H in a magnetic field of 1 and in a cavity of radius 3, odd in z: finding a lower bound with a short, complete proof

An electron moves at distance r from a charge 1 fixed at the origin, and at distance ρ from the z axis. A magnetic field of strength 1 is parallel to z. In the symmetric gauge, and with spin left out, it adds 1²/8 times the squared distance from the axis. A hard wall confines it to r ≤ 3. E is the lowest level with angular momentum 0 about the z axis that is odd in z. In atomic units
  H = −∇²/2 + V, with V = ρ²/8 − 1/r.
A large variational calculation gives a computed E, which guides the searches but is not used in the proofs. The task is to prove a lower bound without a basis set, and to find an upper bound.

The configurations are 0 ≤ ρ ≤ r ≤ 3. The lowest state is unique and has no nodes beyond those that its symmetry forces, so it is χ times a function of r and ρ, where χ = z. As ∇²χ = 0, ∇²(χf) = χΔf, where Δf = ∇²f + 2∇χ·∇f/χ. Then
  |∇r|² = 1, |∇ρ|² = 1, ∇r·∇ρ = ρ/r, Δr = 4/r, Δρ = 1/ρ.

The local energy of φ = χ exp(−S) is
  W = Hφ/φ = V + ΔS/2 − |∇S|²/2.
For any state ψ of this form, integration by parts gives ⟨ψ|H − W|ψ⟩ = ∫|∇ψ − ψ∇φ/φ|²/2 ≥ 0, so E ≥ inf W (Barta's inequality). Here S must be finite inside the region. It may have cusps, but no kink across a surface, which would add a delta function to W. To be checked by hand, the proof must be short, so allow at most 30 terms in the numerator of W minus a constant, as one fraction in r and ρ. Limits are for ε → 0⁺. Proved bounds are rounded outwards.

A beam search adds simple terms to S one at a time, within that limit, with constants sized from the variational calculation. At each step it keeps up to three forms of S, judged by their gap to the computed E and the length of the numerator, and in all it tries about 150. The steps below retrace the start of the winning form, and show in hindsight that all but the last fall short of the final bound. Each new term is compared with others that are picked afterwards, from those that do clearly worse, or from the best few of those that are too long for the search.

Start with S = αr + β ln(9 − r²), for which
  W = (2α − 1)/r + ρ²/8 − 5β/(9 − r²) − 2βr²/(9 − r²)² − (α − 2βr/(9 − r²))²/2.
A search over simple configurations finds a few that bound inf W from above.
  At r = 3 − ε, ρ = 1 (at the wall, at 19° to the axis), ε²W tends to C₁ = −β²/2 − β/2, which must not be negative.
  At r = ε, ρ = 0 (at the origin, along the axis), εW tends to C₂ = 2α − 1, which must not be negative.
  At r = 2, ρ = 0 (along the axis), W is W₁ = −α²/2 + 4αβ/5 − 8β²/25 + α − 33β/25 − 1/2.
So inf W ≤ W₁ + C₁/2 + C₂/5 = −α²/2 + 4αβ/5 − 57β²/100 + 7α/5 − 157β/100 − 7/10 = 193/400 − (5α − 4β − 7)²/50 − (10β + 9)²/400. Whatever the coefficients, that is at most 0.49.

Some candidates for a term γf, with all the coefficients optimized (computed):
  f | terms in the numerator | best γ | inf W
  ρ | 17 | 0.12 | 0.504
  ρ²/(5 + r²) | 30 | 0.45 | 0.529
  ρ² | 12 | 0.083 | 0.565
  r/(2 + ρ²) | 36 | −0.33 | 0.538
  ρ³/r² | 24 | no gain (meaning under about 1% of what is left to gain)
  ρ⁴ | 17 | no gain
  rρ²/(3 + r²) | 32 | 0.26 | 0.571
  ln(2 + ρ²) | 21 | 0.19 | 0.537
The winning form has f = ρ², for which Δf = 4, so that S = αr + β ln(9 − r²) + γρ².
The winning form has three more terms, r², ρ⁴ and r³, which raise inf W to about 0.610 (computed). But no short proof is found beyond this step, so stop here.
This step's optimum has α ≈ 0.586, β ≈ −0.939 and γ ≈ 0.0831. To leave room to round the coefficients, aim for E ≥ 0.56. No short proof of that is found, so settle for E ≥ 0.54. The best bound proved along the way is E ≥ 0.573, with S = r/2 − 13 ln(9 − r²)/15 + ρ²/12 + r²/30, but its proof is not short enough to check by hand.

Round the coefficients to fractions one at a time, optimizing the rest again. Repeat with larger denominators, and keep the shortest proof found. With S = 29r/50 − 19 ln(9 − r²)/20 + 2ρ²/25,
  ∂S/∂r = 29/50 + 19r/(10(9 − r²)) = (261 + 95r − 29r²)/(50(9 − r²))
  ∂S/∂ρ = 4ρ/25
  ΔS = 58/(25r) + 8/25 + 19/(2(9 − r²)) + 19r²/(5(9 − r²)²)
Multiply W − 0.54 by D = 5000r(9 − r²)², which is positive, one part at a time:
  D(V − 0.54) = −405000 − 218700r + 90000r² + 48600r³ + 50625rρ² − 5000r⁴ − 2700r⁵ − 11250r³ρ² + 625r⁵ρ²
  DΔS/2 = 469800 + 278550r − 104400r² − 28650r³ + 5800r⁴ + 800r⁵
  D|∇S|²/2 = r(261 + 95r − 29r²)² + 16ρ²(261 + 95r − 29r²)(9 − r²) + 64rρ²(9 − r²)²
    = 68121r + 49590r² + 37584ρ² − 6113r³ + 18864rρ² − 5510r⁴ − 8352r²ρ² + 841r⁵ − 2672r³ρ² + 464r⁴ρ² + 64r⁵ρ²
  N = D(W − 0.54) = 64800 − 8271r − 63990r² − 37584ρ² + 26063r³ + 31761rρ² + 6310r⁴ + 8352r²ρ² − 2741r⁵ − 8578r³ρ² − 464r⁴ρ² + 561r⁵ρ²
Put r = 3 − 3v and ρ = 3w − 3vw, with 0 ≤ v ≤ 1 and 0 ≤ w ≤ 1. Then
  N = 12825 + 351405v − 2058777v² + 3912489v³ − 738720vw² − 2819205v⁴ + 6140124v²w² + 666063v⁵ − 18895680v³w² + 28122147v⁴w² − 21651057v⁵w² + 8250093v⁶w² − 1226907v⁷w²
    = 27(1 − w²)N₁ + 27w²N₂
  N₁ = 475 + 13015v − 76251v² + 144907v³ − 104415v⁴ + 24669v⁵
    Its terms come closest to cancelling near v = 0.52, so try simple squares, including some that are small there, and choose among them by linear programming:
    = 5800v(1 − 2v)²(1 − v)² + (1 − 2v)²(1 − v)(317 + 8800v) + 158 + 13v² + 375v³ + 385v⁴ + 1469v⁵
  N₂ = 475 − 14345v + 151161v² − 554933v³ + 937146v⁴ − 777222v⁵ + 305559v⁶ − 45441v⁷
    = 231(1 − v)²(2 − 29v + 39v²)²/2 + 15v²(1 − v)(20 + 269v⁵) + v²(1 − v²)(45 + 4211v⁴) + 2(1 − v)⁶(5 + 4123v²) + 3 + 37v + 17v²/2 + 9v³ + 370v⁵ + 3945v⁶/2
In the final forms, every term is a product of squares and of factors that are nonnegative in the allowed ranges, so W ≥ 0.54 everywhere, and E ≥ 0.54.

For an upper bound, try ψ = χP, with P equal to (9 − r²) times a polynomial. With the parameters optimized (computed), a constant polynomial gives 0.9077.
For one more term in it, eight candidates are tried. The best, and a few of those that do clearly worse, would give:
  ρ²: 0.7815
  r: 0.6444
  r² − ρ²: 0.8172
Keep r.
The other seven are tried for the next term, and are listed in the same way:
  ρ⁴: 0.6442
  rρ²: 0.6439
  r⁴: 0.6318
  r²: 0.6304
  ρ²: 0.6417
Keep r².

Take S = 0 and P = (14 − 7r + r²)(9 − r²). By the variational principle E ≤ ⟨WP² + |∇P|²/2⟩/⟨P²⟩, where ⟨X⟩ is the mean of X with weight |χ|². Here
  W = V + ΔS/2 − |∇S|²/2 = ρ²/8 − 1/r
  P² = 15876 − 15876r + 2709r² + 2394r³ − 1109r⁴ + 56r⁵ + 59r⁶ − 14r⁷ + r⁸
  |∇P|²/2 = 3969/2 + 630r − 1273r² + 42r³ + 521r⁴/2 − 84r⁵ + 8r⁶
Averaged over directions with weight |χ|², ρ² → 2r²/5. The radial integral has the weight r⁴, with r from 0 to 3. Every integrand is then a polynomial.
With the exact means, ⟨P²⟩ ≈ 215.166 and ⟨WP² + |∇P|²/2⟩ ≈ 135.726, which proves E ≤ 0.6308.

Together, 0.54 ≤ E ≤ 0.6308, a window of 0.0908.